Casimir bounds for spins 2 on a 14-site fragment of the honeycomb lattice

All 14 sites have spin s = 2. H = Σ J Sᵢ·Sⱼ over 16 bonds:
J = 1 on 1–2, 1–3, 2–4, 3–5, 4–6, 5–6, 5–7, 6–8, 7–9, 8–10, 9–10, 9–11, 10–12, 11–13, 12–14, 13–14
Bound E₀, the lowest of its 6.1×10⁹ energies, by splitting H into solvable pieces.

Bounds are rounded outwards (lower ones down, upper ones up). Gaps, the slack and its shares come from the printed numbers.

If H is a sum of pieces, E₀ is at least the sum of their lowest eigenvalues. S(A) sums the spins on the sites A, so S(A)² = Σ s(s+1) + 2Σ Sᵢ·Sⱼ. Two such spins of sizes a and b, coupled to c (written a ⊗ b → c), have S(A)·S(B) = [c(c+1) − a(a+1) − b(b+1)]/2. Images are under the 4 symmetries generated by (1 2)(3 4)(5 6)(7 8)(9 10)(11 12)(13 14) and (1 13)(2 14)(3 11)(4 12)(5 9)(6 10).

Minimizing each bond, E₀ ≥ −16×2×(2 + 1) = −96. That would need S₅·S(3,6,7) = −3×6 = −18, below its minimum −14.

A star is a site with some of its neighbours. A linear program shares the couplings among stars:
  0.5 S₅·S(3,6,7) ≥ −0.5×2×(6 + 1) = −7; likewise S₆·S(4,5,8), S₉·S(7,10,11) and S₁₀·S(8,9,12)
  0.5 S₁·S(2,3) ≥ −0.5×2×(4 + 1) = −5; likewise S₂·S(1,4), S₁₃·S(11,14) and S₁₄·S(12,13)
  0.5 S₃·S(1,5) ≥ −0.5×2×(4 + 1) = −5; likewise S₄·S(2,6), S₁₁·S(9,13) and S₁₂·S(10,14)
  0.5 S₇·S(5,9) ≥ −0.5×2×(4 + 1) = −5; likewise S₈·S(6,10)
Pairs in several pieces get their full J: 2×0.5 = 1 on 1–2, 1–3, 3–5, 5–6, 5–7 (and pairs equivalent by symmetry). So E₀ ≥ −4×7 − 4×5 − 4×5 − 2×5 = −78.

Any state's mean energy bounds E₀ from above. A collinear state with 2, 3, 6, 7, 10, 11, 14 down satisfies every bond and gives −16×4 = −64. In a coupled state Sᵢ acts as gᵢS(A) (projection theorem), with g = 1 at first. Joining A to B adds the energy K times the product S(A)·S(B), where K = Σ J gᵢgⱼ over the bonds between them:
  Align S(1,4) to 4: g = 1/2.
  Align S(3,6) to 4: g = 1/2.
  Align S(5,8) to 4: g = 1/2.
  Align S(7,10) to 4: g = 1/2.
  Align S(9,12) to 4: g = 1/2.
  Align S(11,14) to 4: g = 1/2.
  S(1,4) with S₂, 4 ⊗ 2 → 2: product (6 − 20 − 6)/2 = −10, K = 2×1×(1/2) = 1, energy −10; g scales by (20 − 10)/6 = 5/3 and −2/3.
  S(11,14) with S₁₃, 4 ⊗ 2 → 2: product (6 − 20 − 6)/2 = −10, K = 2×1×(1/2) = 1, energy −10; g scales by (20 − 10)/6 = 5/3 and −2/3.
  S(1,2,4) with S(5,8), 2 ⊗ 4 → 6: product (42 − 6 − 20)/2 = 8, K = 0, energy 0; g scales by (6 + 8)/42 = 1/3 and 2/3.
  S(7,10) with S(11,13,14), 4 ⊗ 2 → 6: product (42 − 20 − 6)/2 = 8, K = 0, energy 0; g scales by (20 + 8)/42 = 2/3 and 1/3.
  S(7,10,11,13,14) with S(9,12), 6 ⊗ 4 → 2: product (6 − 42 − 20)/2 = −28, K = 3×1×(1/3)×(1/2) + 2×1×(5/18)×(1/2) = 7/9, energy −196/9; g scales by (42 − 28)/6 = 7/3 and −4/3.
  S(1,2,4,5,8) with S(3,6), 6 ⊗ 4 → 2: product (6 − 42 − 20)/2 = −28, K = 2×1×(5/18)×(1/2) + 3×1×(1/3)×(1/2) = 7/9, energy −196/9; g scales by (42 − 28)/6 = 7/3 and −4/3.
  S(1…6,8) with S(7,9…14), 2 ⊗ 2 → 0: product (0 − 6 − 6)/2 = −6, K = 2×1×(7/9)×(7/9) = 98/81, energy −196/27.
So E₀ ≤ −2×10 − 2×196/9 − 196/27 = −1912/27, with S = 0.

method | certified E₀ | relative gap to −74.390
16 bonds | ≥ −96.000 | 29%
+ 26 stars | ≥ −78.000 | 4.9%
+ mixtures of S(A)², S(B)², S(A)·S(B) on pairs, ≤ 6 connected sites, stars or bicliques (0.3 s) | ≥ −78.000 | 4.9%
SDP, ⟨O†O⟩ ≥ 0 for O linear in the spins (28 moments, <0.1 s) | ≥ −96.001 | 29%
SDP, O quadratic (1127 moments, 3 s) | ≥ −74.676 | 0.38%
collinear | ≤ −64.000 | 14%
coupled | ≤ −70.814 | 4.8%
matrix-product state (80 multiplets kept, S = 0, 2 s) | ≤ −74.390 | 0

Uncertified ⟨Sᵢ·Sⱼ⟩, averaged over images, in the matrix-product state (coupled state in brackets): −4.78 (−5.00) on 1–2, −4.89 (−4.44) on 1–3, −4.55 (−4.28) on 3–5, −4.31 (−4.67) on 5–6, −4.61 (−4.15) on 5–7. The last split's slack, −74.39 + 78 = 3.61, divides among its pieces by how far their means in that state (from unrounded correlations) exceed their minima:
piece | mean | minimum | share with images
0.5 S₃·S(1,5) | −4.72 | −5 | 31%
0.5 S₅·S(3,6,7) | −6.734 | −7 | 29%
0.5 S₇·S(5,9) | −4.61 | −5 | 22%
0.5 S₁·S(2,3) | −4.838 | −5 | 18%